Order of two Bloch levels at M in a hexagonal lattice with plane group p6

A particle in the infinite continuum has H = −∇² + V, with

V = −1.5 C₁ − 0.8 C₂
C₁ = cos 2x + cos 2y + cos(2x − 2y)
C₂ = cos(3x − y) + cos(2x − 3y) + cos(x + 2y)

The coordinates are the phases bᵢ·r of the cell's reciprocal basis, so ∇² = ∂x² + ∂x∂y + ∂y², with energies in units of ħ²b₁²/2m. Reciprocal vectors G = (h, j) have integer entries, and |G|² = h² + hj + j².

At Bloch vector k = (1/2, 0), sector A is even under (x, y) → (−x, −y). Sector B is odd under (−x, −y). Bound their lowest levels, E_A and E_B, and Δ = E_B − E_A.

Bounds are rounded outwards (lower ones down, upper ones up). Percentages, and bounds on Δ for this V, come from the printed numbers.

Term by term, V ≥ v = −(1.5×3 + 0.8×3) = −6.9.

Sector A has symmetrized waves of kinetic energy 0.25, 0.75, 1.75, …, of which 19 are needed.

function | kinetic energy t | mean square
f₁ = cos(x/2) | 0.25 | 1/2
f₂ = cos(3x/2 − y) | 1.75 | 1/2
f₃ = cos(3x/2) | 2.25 | 1/2
f₄ = cos(3x/2 − 2y) | 3.25 | 1/2
f₅ = cos(x/2 − 2y) | 3.25 | 1/2
f₆ = cos(5x/2 − y) | 4.75 | 1/2
f₇ = cos(5x/2 − 2y) | 5.25 | 1/2
f₈ = cos(x/2 + 2y) | 5.25 | 1/2
f₉ = cos(5x/2) | 6.25 | 1/2
f₁₀ = cos(3x/2 − 3y) | 6.75 | 1/2
f₁₁ = cos(5x/2 − 3y) | 7.75 | 1/2
f₁₂ = cos(x/2 − 3y) | 7.75 | 1/2
f₁₃ = cos(7x/2 − 2y) | 9.25 | 1/2
f₁₄ = cos(3x/2 + 2y) | 9.25 | 1/2
f₁₅ = cos(7x/2 − y) | 9.75 | 1/2
f₁₆ = cos(7x/2 − 3y) | 10.75 | 1/2
f₁₇ = cos(7x/2) | 12.25 | 1/2
f₁₈ = cos(5x/2 + 2y) | 15.25 | 1/2
f₁₉ = cos(9x/2 − y) | 16.75 | 1/2

C₁f₁ = (1/2) f₃ + (1/2) f₄ + (1/2) f₅ + (1/2) f₇ + (1/2) f₈ + (1/2) f₉
C₂f₁ = (1/2) f₆ + (1/2) f₈ + (1/2) f₁₀ + (1/2) f₁₁ + (1/2) f₁₄ + (1/2) f₁₅
Vf₁ = −0.75 f₃ − 0.75 f₄ − 0.75 f₅ − 0.4 f₆ − 0.75 f₇ − 1.15 f₈ − 0.75 f₉ − 0.4 f₁₀ − 0.4 f₁₁ − 0.4 f₁₄ − 0.4 f₁₅
C₁f₃ = (1/2) f₁ + (1/2) f₄ + (1/2) f₅ + (1/2) f₁₃ + (1/2) f₁₄ + (1/2) f₁₇
C₂f₃ = (1/2) f₂ + (1/2) f₅ + (1/2) f₁₂ + (1/2) f₁₆ + (1/2) f₁₈ + (1/2) f₁₉
Vf₃ = −0.75 f₁ − 0.4 f₂ − 0.75 f₄ − 1.15 f₅ − 0.4 f₁₂ − 0.75 f₁₃ − 0.75 f₁₄ − 0.4 f₁₆ − 0.75 f₁₇ − 0.4 f₁₈ − 0.4 f₁₉

So f₁ has energy θ = 0.25, and squared couplings (after normalization) w₃ = 0.75² = 0.5625, w₄ = 0.75² = 0.5625, w₅ = 0.75² = 0.5625, w₆ = 0.4² = 0.16, w₇ = 0.75² = 0.5625, w₈ = 1.15² = 1.3225, w₉ = 0.75² = 0.5625, w₁₀ = 0.4² = 0.16, w₁₁ = 0.4² = 0.16, w₁₄ = 0.4² = 0.16 and w₁₅ = 0.4² = 0.16. Orthogonal to f₁ and f₃, H ≥ t + v ≥ 0.75 − 6.9 = −6.15. So E = −6.16 is a lower bound if the Schur complement of H − E on f₁ and f₃ is nonnegative. Each other function lowers that by at most the product of its couplings over t + v − E, which leaves 1/2 × [[a, b], [b, c]], with
a = 6.41 − 1.125/2.51 − 0.16/4.01 − 1.885/4.51 − 0.5625/5.51 − 0.16/6.01 − 0.16/7.01 − 0.16/8.51 − 0.16/9.01 ≥ 5.315
c = 8.41 − 0.16/1.01 − 1.885/2.51 − 0.16/7.01 − 1.125/8.51 − 0.16/10.01 − 0.5625/11.51 − 0.16/14.51 − 0.16/16.01 ≥ 7.259
|b| = |−0.75 − 1.425/2.51 − 0.3/8.51| ≤ 1.353
As a > 0 and ac ≥ b², E_A ≥ −6.16. From above, f₁ + u f₃ has energy (0.25 − 1.5 u + 2.25 u²)/(1 + u²), and u = 0.33 gives E_A ≤ 0.01.

Sector B starts at t = 0.25, 0.75, 1.75, …, of which 19 are needed.

function | t | mean square
g₁ = sin(x/2) | 0.25 | 1/2
g₂ = sin(3x/2 − y) | 1.75 | 1/2
g₃ = sin(3x/2) | 2.25 | 1/2
g₄ = sin(3x/2 − 2y) | 3.25 | 1/2
g₅ = sin(x/2 − 2y) | 3.25 | 1/2
g₆ = sin(5x/2 − y) | 4.75 | 1/2
g₇ = sin(5x/2 − 2y) | 5.25 | 1/2
g₈ = sin(x/2 + 2y) | 5.25 | 1/2
g₉ = sin(5x/2) | 6.25 | 1/2
g₁₀ = sin(3x/2 − 3y) | 6.75 | 1/2
g₁₁ = sin(5x/2 − 3y) | 7.75 | 1/2
g₁₂ = sin(x/2 − 3y) | 7.75 | 1/2
g₁₃ = sin(7x/2 − 2y) | 9.25 | 1/2
g₁₄ = sin(3x/2 + 2y) | 9.25 | 1/2
g₁₅ = sin(7x/2 − y) | 9.75 | 1/2
g₁₆ = sin(7x/2 − 3y) | 10.75 | 1/2
g₁₇ = sin(7x/2) | 12.25 | 1/2
g₁₈ = sin(5x/2 + 2y) | 15.25 | 1/2
g₁₉ = sin(9x/2 − y) | 16.75 | 1/2

C₁g₁ = −(1/2) g₃ − (1/2) g₄ + (1/2) g₅ + (1/2) g₇ + (1/2) g₈ + (1/2) g₉
C₂g₁ = −(1/2) g₆ − (1/2) g₈ − (1/2) g₁₀ + (1/2) g₁₁ + (1/2) g₁₄ + (1/2) g₁₅
Vg₁ = 0.75 g₃ + 0.75 g₄ − 0.75 g₅ + 0.4 g₆ − 0.75 g₇ − 0.35 g₈ − 0.75 g₉ + 0.4 g₁₀ − 0.4 g₁₁ − 0.4 g₁₄ − 0.4 g₁₅
C₁g₃ = −(1/2) g₁ + (1/2) g₄ − (1/2) g₅ + (1/2) g₁₃ + (1/2) g₁₄ + (1/2) g₁₇
C₂g₃ = −(1/2) g₂ + (1/2) g₅ − (1/2) g₁₂ + (1/2) g₁₆ + (1/2) g₁₈ + (1/2) g₁₉
Vg₃ = 0.75 g₁ + 0.4 g₂ − 0.75 g₄ + 0.35 g₅ + 0.4 g₁₂ − 0.75 g₁₃ − 0.75 g₁₄ − 0.4 g₁₆ − 0.75 g₁₇ − 0.4 g₁₈ − 0.4 g₁₉

Here θ = 0.25, and w₃ = 0.75² = 0.5625, w₄ = 0.75² = 0.5625, w₅ = 0.75² = 0.5625, w₆ = 0.4² = 0.16, w₇ = 0.75² = 0.5625, w₈ = 0.35² = 0.1225, w₉ = 0.75² = 0.5625, w₁₀ = 0.4² = 0.16, w₁₁ = 0.4² = 0.16, w₁₄ = 0.4² = 0.16 and w₁₅ = 0.4² = 0.16. Keeping g₁ and g₃, with E = −6.16 below 0.75 − 6.9:
a = 6.41 − 1.125/2.51 − 0.16/4.01 − 0.685/4.51 − 0.5625/5.51 − 0.16/6.01 − 0.16/7.01 − 0.16/8.51 − 0.16/9.01 ≥ 5.581
c = 8.41 − 0.16/1.01 − 0.685/2.51 − 0.16/7.01 − 1.125/8.51 − 0.16/10.01 − 0.5625/11.51 − 0.16/14.51 − 0.16/16.01 ≥ 7.737
|b| = |0.75 + 0.825/2.51 − 0.3/8.51| ≤ 1.044
As a > 0 and ac ≥ b², E_B ≥ −6.16. From above, g₁ + u g₃ has energy (0.25 + 1.5 u + 2.25 u²)/(1 + u²), and u = −0.33 gives E_B ≤ 0.01.

So far −6.17 ≤ Δ ≤ 6.17, which leaves the order open. Now let P project on a sector's n functions of least kinetic energy, listed above or not. Ritz's upper bound ignores the rest. Schur's lower bound keeps the couplings to them, but lowers V to −6.9 among them. Aronszajn's lowers W = V + 6.9 ≥ 0 to WP(PWP)⁻¹PW, and also bounds the second level, which Temple's inequality needs.

sector | n | Ritz (upper) | Schur | Aronszajn | Temple | (upper − best lower)/splitting | time
A | 1 | 0.25 | −6.16 | −6.16 | no bound | 637% | 3 ms
A | 4 | −0.29 | −4.88 | −4.69 | no bound | 437% | 3 ms
A | 9 | −0.94 | −3.16 | −2.68 | no bound | 173% | 4 ms
A | 21 | −1.65 | −1.86 | −1.83 | −3.58 | 18% | 5 ms
A | 48 | −1.7793 | −1.7827 | −1.7825 | −1.8534 | 0.32% | 8 ms
A | 106 | −1.7820323 | −1.7820342 | −1.7820342 | −1.7821302 | 0.00019% | 23 ms
B | 1 | 0.25 | −6.16 | −6.16 | no bound | 637% | 3 ms
B | 4 | −0.11 | −4.83 | −4.69 | no bound | 455% | 4 ms
B | 9 | −0.46 | −2.33 | −2.12 | no bound | 165% | 4 ms
B | 21 | −0.752 | −0.797 | −0.795 | −3.406 | 4.3% | 5 ms
B | 48 | −0.77579 | −0.77605 | −0.77605 | −0.81074 | 0.026% | 8 ms
B | 106 | −0.77599551 | −0.77599564 | −0.77599564 | −0.77603232 | 1.3×10⁻⁵% | 22 ms

Hence 1.00603666 ≤ Δ ≤ 1.00603869, and A is lower. Among all the levels at this k (uncertified), E_A is band 1 and E_B is band 2.

First-order perturbation theory gives Δ = 0, missing the splitting. Second order gives 0.25 − 0.5625/2 − 1.125/3 − 0.16/4.5 − 1.885/5 − 0.5625/6 − 0.16/6.5 − 0.16/7.5 − 0.16/9 − 0.16/9.5 ≈ −0.993 for A, which is provably too high, by about 78% of |Δ|. For B it gives 0.25 − 0.5625/2 − 1.125/3 − 0.16/4.5 − 0.685/5 − 0.5625/6 − 0.16/6.5 − 0.16/7.5 − 0.16/9 − 0.16/9.5 ≈ −0.753, which is provably too high, by about 2.3% of |Δ|.

By Hellmann–Feynman, ⟨C⟩ is a level's slope in that term's amplitude. Every term has mean 0 in f₁ and g₁. The means in the converged states are uncertified.

term | mean in state A | in state B
C₁ | 1.86 | 1.25
C₂ | 1.33 | −0.01

Removing any one term leaves a proved |Δ| ≤ 0.000001.